Seven quantum particles joined as a network of 12 bonds: bounds from springs

Seven distinguishable particles of mass 1 move in the two-dimensional continuum at zero total momentum. They are bonded along 12, 14, 15, 16, 17, 23, 24, 25, 27, 34, 35, 36, and H = Σpᵢ²/2mᵢ + Σ_bonds v(r), with ħ = 1. Bound the ground-state energy E for v = ln r and v = r³.

Bounds are rounded outwards (lower ones down, upper ones up), and the constants in their formulas in the safe direction. Percentages come from the printed numbers.

If the kinetic energy is at least Σap², with each p conjugate to its bond, then E is at least the sum of the lowest levels e(a) of ap² + v. The naive split divides each particle's 1/2m equally among its bonds. Any springs kr²/2 on the bonds give a split that wastes nothing: if their ground state has ⟨r²⟩ = D on a bond, then a = kD²/2 and p = Σₗ⟨rₗ·r⟩pₗ/⟨r²⟩ (optimized Hall–Post). In the tables D, a and e are rounded down in turn, and sums count each bond of a row. For k = 1 the normal modes' z = ω² solve (z − 3)(z⁵ − 21z⁴ + 167z³ − 621z² + 1067z − 679) = 0, and are 1.72, 2.23, 3, 4.55, 5.93, 6.58, so Σω = ΣD ≈ 11.67.
bonds | naive a | D | a
12 | 1/10 + 1/10 = 1/5 | 0.830188 | 0.344606
14, 15 | 1/10 + 1/6 = 4/15 | 0.948618 | 0.449938
16 | 1/10 + 1/4 = 7/20 | 1.064247 | 0.566310
17 | 1/10 + 1/4 = 7/20 | 1.041947 | 0.542826
23 | 1/10 + 1/8 = 9/40 | 0.887974 | 0.394248
24, 25 | 1/10 + 1/6 = 4/15 | 0.932517 | 0.434793
27 | 1/10 + 1/4 = 7/20 | 1.042665 | 0.543575
34, 35 | 1/8 + 1/6 = 7/24 | 0.977906 | 0.478150
36 | 1/8 + 1/4 = 3/8 | 1.082572 | 0.585981

For v = ln r, scaling gives e(a) ≥ 0.526508 + (ln a)/2. The best springs obey k ∝ 1/D, solved by iteration (0.07 s) and rounded.
bond | naive e | e at k = 1 | tuned k | D | a | e
12 | −0.2783 | −0.0062 | 1 | 0.88178 | 0.38876 | 0.0541
14 (×2) | −0.1344 | 0.1271 | 0.86 | 1.02488 | 0.45166 | 0.1290
16 | 0.0015 | 0.2422 | 0.71 | 1.23946 | 0.54537 | 0.2233
17 | 0.0015 | 0.2210 | 0.74 | 1.19060 | 0.52448 | 0.2038
23 | −0.2194 | 0.0611 | 0.93 | 0.94944 | 0.41916 | 0.0917
24 (×2) | −0.1344 | 0.1100 | 0.89 | 0.99411 | 0.43977 | 0.1157
27 | 0.0015 | 0.2217 | 0.74 | 1.18640 | 0.52079 | 0.2003
34 (×2) | −0.0896 | 0.1575 | 0.83 | 1.06465 | 0.47039 | 0.1494
36 | 0.0360 | 0.2592 | 0.7 | 1.26491 | 0.55999 | 0.2365
Summing over bonds gives E ≥ −1.1740 (naive), 1.7882 (k = 1) and 1.7979 (tuned k). Parabolas α + 1.28 kr²/2 that touch v lie above it, so envelope theory gives Σα + Σω ≤ −6.3405 + 10.5889 × √1.28, and E ≤ 5.6395. A Gaussian with variances sD has ⟨H⟩ ≤ 2.6473/s + 6 ln s + 1.0857, so E ≤ 2.1764 at s = 0.441. Write it as exp(−ρ²/4s). Any function of this hyperradius ρ sees at most −0.88244∇² + 12 ln ρ − 13.309 in 12 dimensions, the operator that reproduces those terms, so E ≤ 2.0958.
Thus 1.7979 ≤ E ≤ 2.0958. Relative to ⟨T⟩ = 6, the three splits fall short by 54%, 5.1% and 5.0%, and the envelope misses by 59%. Tuning the springs closes 3% of the gap left at k = 1.

For v = r³, scaling gives e(a) ≥ 2.18746 a^(3/5). The best springs obey k ∝ √D, solved by iteration (0.07 s) and rounded.
bond | naive e | e at k = 1 | tuned k | D | a | e
12 | 0.832 | 1.15434 | 0.89 | 0.858846 | 0.328239 | 1.12112
14 (×2) | 0.989 | 1.35466 | 0.95 | 0.973763 | 0.450401 | 1.35550
16 | 1.165 | 1.55515 | 0.99 | 1.073920 | 0.570885 | 1.56267
17 | 1.165 | 1.51613 | 0.98 | 1.056201 | 0.546624 | 1.52248
23 | 0.893 | 1.25141 | 0.92 | 0.915644 | 0.385665 | 1.23499
24 (×2) | 0.989 | 1.32711 | 0.94 | 0.961058 | 0.434107 | 1.32586
27 | 1.165 | 1.51738 | 0.99 | 1.056461 | 0.552474 | 1.53224
34 (×2) | 1.044 | 1.40500 | 0.96 | 1.001084 | 0.481041 | 1.41009
36 | 1.214 | 1.58734 | 1 | 1.089734 | 0.593760 | 1.59995
Summing over bonds gives E ≥ 12.478 (naive), 16.75529 (k = 1) and 16.75635 (tuned k). Parabolas α + 2.49 kr²/2 that touch v lie below it, so envelope theory gives Σα + Σω ≥ −3.005 + 11.419 × √2.49, and E ≥ 15.013. A Gaussian with variances sD has ⟨H⟩ ≤ 2.8550/s + 44.756 s^(3/2), so E ≤ 16.827 at s = 0.283. Functions of its hyperradius see at most −0.95167∇² + 1.0148 ρ³ in 12 dimensions, so E ≤ 16.807.
Thus 16.75635 ≤ E ≤ 16.807. Relative to the best upper bound, the three splits fall short by 26%, 0.31% and 0.30%, and the envelope misses by 11%. Tuning the springs closes 2% of the gap left at k = 1.